A two-dimensional donor with Rashba coupling, in a Zeeman field

In effective atomic units, H = ½p² + ½(σ_xp_y − σ_yp_x) − 0.1σ_z − 1/r, with Pauli matrices σ. Enclose E, the lowest level with J_z = L_z + σ_z/2 = 3/2, in the 2D continuum.

Bounds, including intermediate ones, are rounded outwards (lower ones down, upper ones up), and each ε up to which W ≥ 0 is proved is rounded down. Gaps and percentages come from the printed numbers.

Without the attraction, H₀ has the lowest band ½p² − √((½p_y)² + (½p_x)² + 0.1²). At its minimum the spin makes an angle with the field whose cosine is 0.4, and the energy is E₀ = −0.5²/2 − 0.1²/0.5 = −0.145.

Absorbing the coupling into a matrix gauge field costs at most (0.25 + 0.25)/2, so the diamagnetic inequality gives E ≥ −2 − 0.25 − 0.1 = −2.35. Giving 0.285p² to the attraction puts its lowest level in this sector, n = 3/2, at −(2/9)/0.57. Then the band of H₀ − 0.285p² starts at −0.5²/0.86 − 0.43·0.1²/0.5 ≥ −0.2993. Together, E ≥ −0.6892. From above, the trial function r e^(−λr) with n, m, spin = 3/2, 1, ↑ has ⟨H⟩ = 0.5λ² − (2/3)λ − 0.1, and λ = 0.67 gives E ≤ −0.3222.

To prove E ≥ ε, show that H − ε has no negative eigenvalue. For a share t of the kinetic energy, write H − ε = [t(p² + λ²)/2 − 1/r] + W. The bracket is diagonal in the Sturmians, which are Coulomb functions with the common exponent λ and ⟨1/r⟩ = 1. Its entries are tλn − 1, with n = radial nodes + |m| + ½, so only the first few are negative. If W ≥ 0, then W ≥ WP(PWP)⁻¹PW for any projector P (Aronszajn), and with P on a few Sturmians that leaves a finite matrix. For one function φ, with w = ⟨s, Wφ⟩ on each Sturmian s, the determinant changes sign, so that one negative eigenvalue is lifted, if ⟨φ, Wφ⟩ + Σw²/(tλn − 1) < 0. Sturmians left out of a table have w = 0.

Take t = 0.51, λ = 1.1 and ε = −0.577. Then the band of H₀ − 0.255p² starts at −0.5²/0.98 − 0.49·0.1²/0.5 ≥ −0.26491. That is at least ε + tλ²/2 = −0.26845, so W ≥ 0. For the single Sturmian φ with n, m, spin = 3/2, 1, ↑,
  Wφ = [0.8085/r − 0.028 + ½(σ_xp_y − σ_yp_x) − 0.1σ_z]φ.
The table has each operator's element between s and φ at λ = 1. By scaling, w is their sum with the weights −0.028/1.1 ≈ −0.025455, 0.5 and −0.1/1.1 ≈ −0.090909, plus 0.8085 for s = φ.
s (n, m, spin) | overlap | σ_xp_y − σ_yp_x | σ_z | w | tλn − 1 | w²/(tλn − 1)
3/2, 1, ↑ | 3/2 | 0 | 3/2 | 0.63395 | −0.1585 | −2.5356
5/2, 1, ↑ | −√3/2 | 0 | −√3/2 | 0.10077 | 0.4025 | 0.025229
5/2, 2, ↓ | 0 | √3 | 0 | 0.86603 | 0.4025 | 1.8634
The last column and ⟨φ, Wφ⟩ = 0.63395 add up to −0.013 < 0. That lifts the bracket's only negative entry, so E ≥ −0.577.

A mixture φ = Σ c·s does better, at t = 0.58, λ = 0.9 and ε = −0.548. Then the band of H₀ − 0.29p² starts at −0.5²/0.84 − 0.42·0.1²/0.5 ≥ −0.30602. That covers ε + tλ²/2 = −0.3131. With ⟨X⟩ for ⟨s, Xφ⟩ at λ = 0.9,
  w = ⟨s, Wφ⟩ = 0.378·n·c + 0.143⟨1⟩ + 0.5⟨σ_xp_y − σ_yp_x⟩ − 0.1⟨σ_z⟩.
s (n, m, spin) | c | ⟨1⟩ | ⟨σ_xp_y − σ_yp_x⟩ | ⟨σ_z⟩ | w | tλn − 1 | w²/(tλn − 1)
3/2, 1, ↑ | 15 | 24.038 | −12.124 | 24.038 | 3.477 | −0.217 | −55.71
5/2, 1, ↑ | 1 | −10.085 | −2.2361 | −10.085 | −0.6067 | 0.305 | 1.207
5/2, 2, ↓ | −7 | −18.202 | 26.688 | 18.202 | 2.306 | 0.305 | 17.43
7/2, 1, ↑ | −1 | −5.4602 | 4.9497 | −5.4602 | 0.9171 | 0.827 | 1.017
7/2, 2, ↓ | −1 | 4.807 | 2.236 | −4.807 | 0.9631 | 0.827 | 1.122
9/2, 1, ↑ | 0 | 2.1517 | 1.2247 | 2.1517 | 0.7049 | 1.349 | 0.3683
9/2, 2, ↓ | 0 | 1.925 | −2.739 | −1.925 | −0.9017 | 1.349 | 0.6027
Here Σ cw = 33.53 and the last column sums to −33.96. Their total is negative, so E ≥ −0.548.

Now P takes all Sturmians with n ≤ N. The upper bound is Rayleigh–Ritz's in the same shells, with its own λ, and both are checked in interval arithmetic.
N | functions | λ | t | lower | upper | gap/binding | seconds, given λ
3/2 | 1 | 1.1 | 0.51 | −0.576 | −0.32 | 0.64 | 0.009
5/2 | 3 | 1 | 0.538 | −0.5493 | −0.5387 | 0.026 | 0.01
7/2 | 5 | 1.1 | 0.485 | −0.54653 | −0.5449 | 0.0041 | 0.01
11/2 | 9 | 1.1 | 0.484 | −0.5461281 | −0.546112 | 4.0e-5 | 0.01
15/2 | 13 | 1.1 | 0.48 | −0.54612474 | −0.54612461 | 3.2e-7 | 0.009
The binding energy obeys 0.40112461 ≤ E₀ − E ≤ 0.40112474, and relative gaps use its lower end. The earlier lower bounds fall short of the best upper one by 450% (diamagnetic inequality), 36% (shared kinetic energy), 7.7% (one-function projection) and 0.47% (mixture).

Perturbation theory from −2/9 adds −0.1 at first order, and −0.5 (|m| = 2) at second order. Its total, −0.822, is below the best lower bound by 69% of the binding energy.

At N = 11/2 and λ = 1.1, a small t leaves more Sturmians with tλn < 1, and a large t makes W ≥ 0 fail sooner:
t | 1/(tλ) | W ≥ 0 is proved up to ε = | lower
0.05 | 18.2 | −0.1809 | none found
0.1 | 9.09 | −0.2174 | none found
0.3 | 3.03 | −0.3741 | −0.546156
0.484 | 1.88 | −0.5454 | −0.5461281
0.74 | 1.23 | −0.9337 | −0.934

The best Ritz function's moments (uncertified), with the first trial's in brackets, are ⟨1/r⟩ ≈ 0.587 (0.447), ⟨r⟩ ≈ 2.17 (2.99), ⟨σ_xp_y − σ_yp_x⟩ ≈ −0.827 (0) and ⟨σ_z⟩ ≈ 0.462 (1.00). The weights of abs(m) = 1 and 2 are 0.7308 and 0.2692.

Other levels, bounded the same way:
sector | level | lower | upper | level − E ≥ | ≤
J_z = 1/2 | 1 | −2.32578 | −2.32577 | −1.77966 | −1.77964
J_z = −1/2 | 1 | −2.15604 | −2.15603 | −1.60992 | −1.60990
J_z = −3/2 | 1 | −0.49380 | −0.49375 | 0.05232 | 0.05238

The sector's lowest level of H + gσ_z is concave in g, and its slope is the mean ⟨σ_z⟩. So the chords between lower bounds at ±g and E ≤ −0.54612461 enclose that mean.
g | lower at g | lower at −g | mean ≥ | ≤
0.03 | −0.53306401 | −0.56071913 | 0.435 | 0.487
0.003 | −0.54474756 | −0.54751725 | 0.4590 | 0.4643
0.0003 | −0.54598633 | −0.54626330 | 0.4609 | 0.4623